Choosing moments to bound the energy of an acyclic C₁₂H₁₄ hydrocarbon in the Pariser–Parr–Pople model

The molecule is C₁₂H₁₄, with the SMILES C=CC=CC(C=C)=CC(=C)C=C. Its 12 carbons, numbered in that order, have one π orbital each, and the 11 bonds are 1–2–…–7, 8–9–10, 11–12, 5–8 and 9–11. The Hamiltonian is H = −Σ tᵢⱼhᵢⱼ + U Σ nᵢ↑nᵢ↓ + Σ Vᵢⱼ(nᵢ − 1)(nⱼ − 1), where hᵢⱼ = Σσ (c†ᵢσ cⱼσ + h.c.) hops along a bond. The hopping tᵢⱼ is 2.2 eV on 2–3, 4–5, 5–6, 8–9 and 9–11, and 2.6 eV on the other bonds, with U = 11.26 eV. The geometry is idealized as flat, with bonds of 1.4 Å and 120° angles; 1–2–3–4, 2–3–4–5, 3–4–5–6, 8–5–6–7, 4–5–8–9, 5–8–9–11 and 8–9–11–12 are trans. The last sum has each pair of atoms once. At r Å apart, Vᵢⱼ is Ohno's form U/√(1 + (Ur/14.4)²) rounded to 0.01 eV, which at the shortest distances gives 7.59 eV at 1.40 Å, 5.25 eV at 2.425 Å and 4.68 eV at 2.80 Å.

E₀ is the lowest energy of this finite lattice model with 12 π electrons. Which of 10 families of constraints raise a lower bound on it most cheaply?

Bounds are rounded outwards (lower ones down, upper ones up), and in the table of candidates, shares between 1.5% and 2% are rounded down. Unless stated otherwise, gaps and percentages come from the printed numbers.

The Hückel levels are ±5.042, ±4.161, ±3.521, ±2.238, ±1.913 and ±0.977 eV, so 12 free electrons close a shell below a gap of 1.954 eV, at a total of −35.70 eV. With the interaction, the best determinant found, which breaks spin symmetry with |n↑ − n↓| up to 0.13, gives E₀ ≤ −23.689 eV, and a Lanczos vector of spin 0 over 853,776 determinants gives E₀ ≤ −25.598 eV. Their difference, 1.909 eV, serves as the correlation energy.

A ground state makes the matrix ⟨A†B⟩ positive semidefinite for A, B in any list of operators, and has ⟨A†(Σnᵢ − 12)⟩ = 0, so the least ⟨H⟩ under these conditions is a lower bound. The first list has 1, cᵢσ, nᵢ, nᵢ↑nᵢ↓, cᵢ↑cᵢ↓, the spins Sᵢ and their adjoints. Averaging over spin rotations and particle–hole conjugation leaves 312 unknown moments, and the bound is −35.705 eV, which up to rounding is no better than dropping the interaction. No state has the optimal moments found. They make atom 11 empty, single and double with probabilities p₀ = 0.000, p₁ = 1.000 and p₂ = 0.000, for which Cauchy–Schwarz limits √(⟨h₉,₁₁⟩² + ⟨h₁₁,₁₂⟩²) to √(8p₁)(√p₀ + √p₂) = 0.00, yet they have √(0.716² + 1.863²) = 2.00.

At atom 5 the equations of motion are
  [c₅↑, H] = −2.2c₄↑ − 2.2c₆↑ − 2.6c₈↑ + 11.26n₅↓c₅↑ + φc₅↑,
  [n₅↓c₅↑, H] = 11.26n₅↓c₅↑ + φn₅↓c₅↑ − 2.2(n₅↓c₄↑ − S⁻₅c₄↓ + c†₄↓c₅↑c₅↓) − 2.2(n₅↓c₆↑ − S⁻₅c₆↓ + c†₆↓c₅↑c₅↓) − 2.6(n₅↓c₈↑ − S⁻₅c₈↓ + c†₈↓c₅↑c₅↓),
where φ = 7.59(n₄ − 1) + 7.59(n₆ − 1) + 7.59(n₈ − 1) + 5.25(n₃ − 1) + … is the potential of the other atoms.
They suggest some of these 10 candidates, each taken together with adjoints, spin-rotated images and i ↔ j:
- Hubbard operators: nᵢ↓cᵢ↑ on the 12 atoms
- bond hops: c†ᵢσ cⱼσ′ on the 11 bonds
- spin-dressed electrons: Sᶻᵢcⱼ↑ + S⁻ᵢcⱼ↓ on the 11 bonds
- charge-dressed electrons: nᵢcⱼ↑ on the 11 bonds
- pair-dressed holes: c†ⱼ↓cᵢ↑cᵢ↓ on the 11 bonds
- spin twists: Sᵢ×Sⱼ on the 11 bonds
- assisted hops: Σσ (nᵢ,−σ − ½)c†ᵢσ cⱼσ on the 11 bonds
- distant spin dressings: Sᶻᵢcₖ↑ + S⁻ᵢcₖ↓ on the 12 pairs i, k two bonds apart
- distant pair dressings: c†ₖ↓cᵢ↑cᵢ↓ on the 12 pairs i, k two bonds apart
- three-site density matrices: ρ ⪰ 0 on the 12 connected triples

Each round tries every candidate left. The table gives the share of the remaining gap that it closes, and in brackets the moments that it adds. Of those that close at least 2% and a third of the round's largest share, the best per added moment is kept. A row ends when its family is kept. We stop after six rounds. Figures for sets whose bounds aren't printed use unrounded values.

candidate | round 1 | round 2 | round 3 | round 4 | round 5 | round 6
Hubbard operators | 63% (96)
bond hops | 92% (318) | 78% (318)
spin-dressed electrons | 0% (219) | 8% (318) | 13% (306) | 31% (258) | 16% (258)
charge-dressed electrons | 55% (219) | 50% (318) | 23% (306) | 13% (258) | 9% (258) | 22% (430)
pair-dressed holes | 45% (196) | 2% (306) | 14% (282) | 4% (258) | 1.7% (258) | 13% (430)
spin twists | 0% (55) | 0% (55) | 0.5% (165) | 24% (129)
assisted hops | 40% (647) | 1% (636) | 16% (612) | 12% (516) | 12% (516) | 14% (516)
distant spin dressings | 0% (243) | 8% (363) | 8% (363) | 18% (339) | 10% (339) | 9% (555)
distant pair dressings | 0% (260) | 9% (380) | 1.7% (380) | 2% (356) | 1% (356) | 6% (548)
three-site density matrices | 70% (443) | 43% (408) | 35% (348)

round | added | moments | largest block | seconds for the kept set | E₀ ≥ | gap/correlation energy
1 | Hubbard operators | 408 | 24 | 0.1 | −29.327 | 195%
2 | bond hops | 726 | 24 | 0.6 | −26.405 | 42%
3 | three-site density matrices | 1074 | 24 | 1.8 | −26.126 | 28%
4 | spin twists | 1203 | 34 | 1.9 | −25.999 | 21%
5 | spin-dressed electrons | 1461 | 46 | 3.2 | −25.933 | 18%
6 | charge-dressed electrons | 1891 | 68 | 5.8 | −25.860 | 14%

The distant pair dressings work together with the Hubbard operators: they raise the bound by under 0.001 eV in round 1, but by 0.330 eV in round 2. Once the Hubbard operators are in, the gain from three-site density matrices falls from 7.104 eV to 1.610 eV. Leaving one family out of the final set multiplies its gap by 1.21 (Hubbard operators), 4.3 (bond hops), 1.50 (three-site density matrices), 1.05 (spin twists), 1.39 (spin-dressed electrons) and 1.28 (charge-dressed electrons).

Here are some uncertified moments of the optima found, beside the trial state's. Some spin correlations are left out.

moment | round 1 | round 2 | round 6 | trial state
⟨n₁↑n₁↓⟩ | 0.142 | 0.155 | 0.161 | 0.164
⟨n₂↑n₂↓⟩ | 0.196 | 0.179 | 0.180 | 0.182
⟨n₃↑n₃↓⟩ | 0.193 | 0.175 | 0.179 | 0.182
⟨n₄↑n₄↓⟩ | 0.186 | 0.177 | 0.180 | 0.181
⟨n₅↑n₅↓⟩ | 0.218 | 0.191 | 0.196 | 0.196
⟨h₁₂⟩ | 1.662 | 1.704 | 1.740 | 1.768
⟨h₂₃⟩ | 0.929 | 0.792 | 0.707 | 0.663
⟨h₃₄⟩ | 1.549 | 1.581 | 1.627 | 1.667
⟨h₄₅⟩ | 0.888 | 0.855 | 0.754 | 0.673
⟨h₅₆⟩ | 0.821 | 0.756 | 0.684 | 0.625
⟨S₁·S₂⟩ | – | – | −0.435 | −0.444
⟨S₂·S₃⟩ | – | – | −0.090 | −0.073
⟨S₃·S₄⟩ | – | – | −0.384 | −0.394
⟨S₄·S₅⟩ | – | – | −0.097 | −0.071

The mean occupations per one-electron orbital, each rounded on its own, are:

level | round 1 | round 2 | round 6 | trial state
−5.042 | 1.996 | 1.987 | 1.973 | 1.971
−4.161 | 1.993 | 1.979 | 1.962 | 1.959
−3.521 | 1.987 | 1.966 | 1.954 | 1.947
−2.238 | 1.945 | 1.938 | 1.931 | 1.929
−1.913 | 1.924 | 1.920 | 1.917 | 1.913
−0.977 | 1.754 | 1.804 | 1.835 | 1.861
0.977 | 0.246 | 0.196 | 0.165 | 0.139
1.913 | 0.076 | 0.080 | 0.083 | 0.086
2.238 | 0.055 | 0.062 | 0.069 | 0.071
3.521 | 0.013 | 0.034 | 0.046 | 0.053
4.161 | 0.007 | 0.021 | 0.038 | 0.041
5.042 | 0.004 | 0.013 | 0.027 | 0.029

With the multipliers checked in interval arithmetic, the families kept give −25.860 ≤ E₀ ≤ −25.598 eV.